Anticommutators of three-fermion operators for the Hubbard model on a graph of six sites and ten bonds

The number of electrons is free. H is the hopping below for each spin, plus U(n↑ − ½)(n↓ − ½) on each site. Enclose the lowest eigenvalue E₀ for
  (a) the hopping (−4c₁†c₂ − c₁†c₃ − c₁†c₄ − c₂†c₄ − 2c₂†c₅ − c₃†c₄ − c₃†c₅ − c₃†c₆ − c₄†c₆ − 4c₅†c₆ + h.c.), with U = 24
  (b) the hopping (−3c₁†c₂ − 3c₁†c₃ − 2c₁†c₄ − 3c₂†c₄ − 3c₂†c₅ − 4c₃†c₄ − 3c₃†c₅ − 2c₃†c₆ − 3c₄†c₆ − 3c₅†c₆ + h.c.), with U = 8
  (c) the hopping (−3c₁†c₂ − c₁†c₃ − c₁†c₄ − 4c₂†c₄ − 3c₂†c₅ − c₃†c₄ − 4c₃†c₅ − c₃†c₆ − c₄†c₆ − 3c₅†c₆ + h.c.), with U = 8, 8, 16, 16, 8, 8 site by site
  (d) the hopping (−4c₁†c₂ − c₁†c₃ − c₁†c₄ − 4c₂†c₄ − c₂†c₅ − c₃†c₄ − 4c₃†c₅ − c₃†c₆ − c₄†c₆ − 4c₅†c₆ + h.c.), with U = 8

Bounds are rounded outwards (lower ones down, upper ones up). Percentages come from the rounded numbers as printed.

(a) For the annihilator χ of one site and spin, let ζ = 2n − 1 for the opposite spin there. Let η be (U/8)ζχ plus each neighbour's annihilator times a share of that bond's hopping. Then η†η + ηη† is the number r², the sum of the squared coefficients. With A = rχ + η and B = rχ − η, A†A + BB† = 2r(r + K), where K is the site's shares of the bonds plus half its interaction. So K ≥ −r. Take
  at c₁, η = 3ζc₁ − 2c₂ − (1/2)c₃ − (1/2)c₄, r² = 9 + 4 + 1/4 + 1/4 = 27/2
  at c₂, η = 3ζc₂ − 2c₁ − (1/2)c₄ − c₅, r² = 9 + 4 + 1/4 + 1 = 57/4
  at c₃, η = 3ζc₃ − (1/2)c₁ − (1/2)c₄ − (1/2)c₅ − (1/2)c₆, r² = 9 + 1/4 + 1/4 + 1/4 + 1/4 = 10
  at c₄, η = 3ζc₄ − (1/2)c₁ − (1/2)c₂ − (1/2)c₃ − (1/2)c₆, r² = 9 + 1/4 + 1/4 + 1/4 + 1/4 = 10
  at c₅, η = 3ζc₅ − c₂ − (1/2)c₃ − 2c₆, r² = 9 + 1 + 1/4 + 4 = 57/4
  at c₆, η = 3ζc₆ − (1/2)c₃ − (1/2)c₄ − 2c₅, r² = 9 + 1/4 + 1/4 + 4 = 27/2
Each bond's two shares add up to its hopping, so H is the sum of the K over sites and spins, and E₀ ≥ −2(3√6/2 + √57/2 + √10 + √10 + √57/2 + 3√6/2) = −6√6 − 4√10 − 2√57 ≥ −42.4458.

For an upper bound, use a product of dimers, between which hopping has mean 0. A dimer with hopping t and repulsions U and U′ has the ground-state energy −√(4t² + (U + U′)²/16), and a lone electron has −U/4. Take the dimers 1–2, 3–4 and 5–6. Then E₀ ≤ −√(64 + 144) − √(4 + 144) − √(64 + 144) = −8√13 − 2√37 ≤ −41.0099.

Hence −42.4458 ≤ E₀ ≤ −41.0099, a gap of 29% of the trial energy's depth below the level of separate atoms (at −36). Numerically (uncertified) E₀ ≈ −41.4215, so the lower bound has 71% of the slack.

(b) Take
  at c₁, η = ζc₁ − (3/2)c₂ − c₃ − (1/2)c₄, r² = 1 + 9/4 + 1 + 1/4 = 9/2
  at c₂, η = ζc₂ − (3/2)c₁ − (3/2)c₄ − (3/2)c₅, r² = 1 + 9/4 + 9/4 + 9/4 = 31/4
  at c₃, η = ζc₃ − 2c₁ − 2c₄ − (3/2)c₅ − (3/2)c₆, r² = 1 + 4 + 4 + 9/4 + 9/4 = 27/2
  at c₄, η = ζc₄ − (3/2)c₁ − (3/2)c₂ − 2c₃ − 2c₆, r² = 1 + 9/4 + 9/4 + 4 + 4 = 27/2
  at c₅, η = ζc₅ − (3/2)c₂ − (3/2)c₃ − (3/2)c₆, r² = 1 + 9/4 + 9/4 + 9/4 = 31/4
  at c₆, η = ζc₆ − (1/2)c₃ − c₄ − (3/2)c₅, r² = 1 + 1/4 + 1 + 9/4 = 9/2
So E₀ ≥ −2(3√2/2 + √31/2 + 3√6/2 + 3√6/2 + √31/2 + 3√2/2) = −6√2 − 6√6 − 2√31 ≥ −34.3178.

Take the dimers 1–2, 3–4 and 5–6. Then E₀ ≤ −√(36 + 16) − √(64 + 16) − √(36 + 16) = −4√5 − 4√13 ≤ −23.3664.

Hence −34.3178 ≤ E₀ ≤ −23.3664, a gap of 96% of the trial energy's depth below the level of separate atoms (at −12). Numerically E₀ ≈ −26.8455, so the lower bound has 68% of the slack.

(c) Take
  at c₁, η = ζc₁ − c₂ − (1/2)c₃ − (1/2)c₄, r² = 1 + 1 + 1/4 + 1/4 = 5/2
  at c₂, η = ζc₂ − 2c₁ − 2c₄ − (3/2)c₅, r² = 1 + 4 + 4 + 9/4 = 45/4
  at c₃, η = 2ζc₃ − (1/2)c₁ − (1/2)c₄ − 2c₅ − (1/2)c₆, r² = 4 + 1/4 + 1/4 + 4 + 1/4 = 35/4
  at c₄, η = 2ζc₄ − (1/2)c₁ − 2c₂ − (1/2)c₃ − (1/2)c₆, r² = 4 + 1/4 + 4 + 1/4 + 1/4 = 35/4
  at c₅, η = ζc₅ − (3/2)c₂ − 2c₃ − 2c₆, r² = 1 + 9/4 + 4 + 4 = 45/4
  at c₆, η = ζc₆ − (1/2)c₃ − (1/2)c₄ − c₅, r² = 1 + 1/4 + 1/4 + 1 = 5/2
So E₀ ≥ −2(√10/2 + 3√5/2 + √35/2 + √35/2 + 3√5/2 + √10/2) = −6√5 − 2√10 − 2√35 ≥ −31.5732.

Take the dimers 2–4 and 3–5, and one electron on each remaining site. Then E₀ ≤ −√(64 + 36) − √(64 + 36) − 2 − 2 = −24.

Hence −31.5732 ≤ E₀ ≤ −24, a gap of 95% of the trial energy's depth below the level of separate atoms (at −16). Numerically E₀ ≈ −27.4889, so the lower bound has 54% of the slack.

(d) Take
  at c₁, η = ζc₁ − c₂ − (1/2)c₃ − (1/2)c₄, r² = 1 + 1 + 1/4 + 1/4 = 5/2
  at c₂, η = ζc₂ − 3c₁ − 3c₄ − (1/2)c₅, r² = 1 + 9 + 9 + 1/4 = 77/4
  at c₃, η = ζc₃ − (1/2)c₁ − (1/2)c₄ − c₅ − (1/2)c₆, r² = 1 + 1/4 + 1/4 + 1 + 1/4 = 11/4
  at c₄, η = ζc₄ − (1/2)c₁ − c₂ − (1/2)c₃ − (1/2)c₆, r² = 1 + 1/4 + 1 + 1/4 + 1/4 = 11/4
  at c₅, η = ζc₅ − (1/2)c₂ − 3c₃ − 3c₆, r² = 1 + 1/4 + 9 + 9 = 77/4
  at c₆, η = ζc₆ − (1/2)c₃ − (1/2)c₄ − c₅, r² = 1 + 1/4 + 1/4 + 1 = 5/2
So E₀ ≥ −2(√10/2 + √77/2 + √11/2 + √11/2 + √77/2 + √10/2) = −2√10 − 2√11 − 2√77 ≥ −30.5078.

Take the dimers 1–3, 2–4 and 5–6. Then E₀ ≤ −√(4 + 16) − √(64 + 16) − √(64 + 16) = −10√5 ≤ −22.3606.

Hence −30.5078 ≤ E₀ ≤ −22.3606, a gap of 79% of the trial energy's depth below the level of separate atoms (at −12). Numerically E₀ ≈ −26.9349, so the upper bound has 56% of the slack.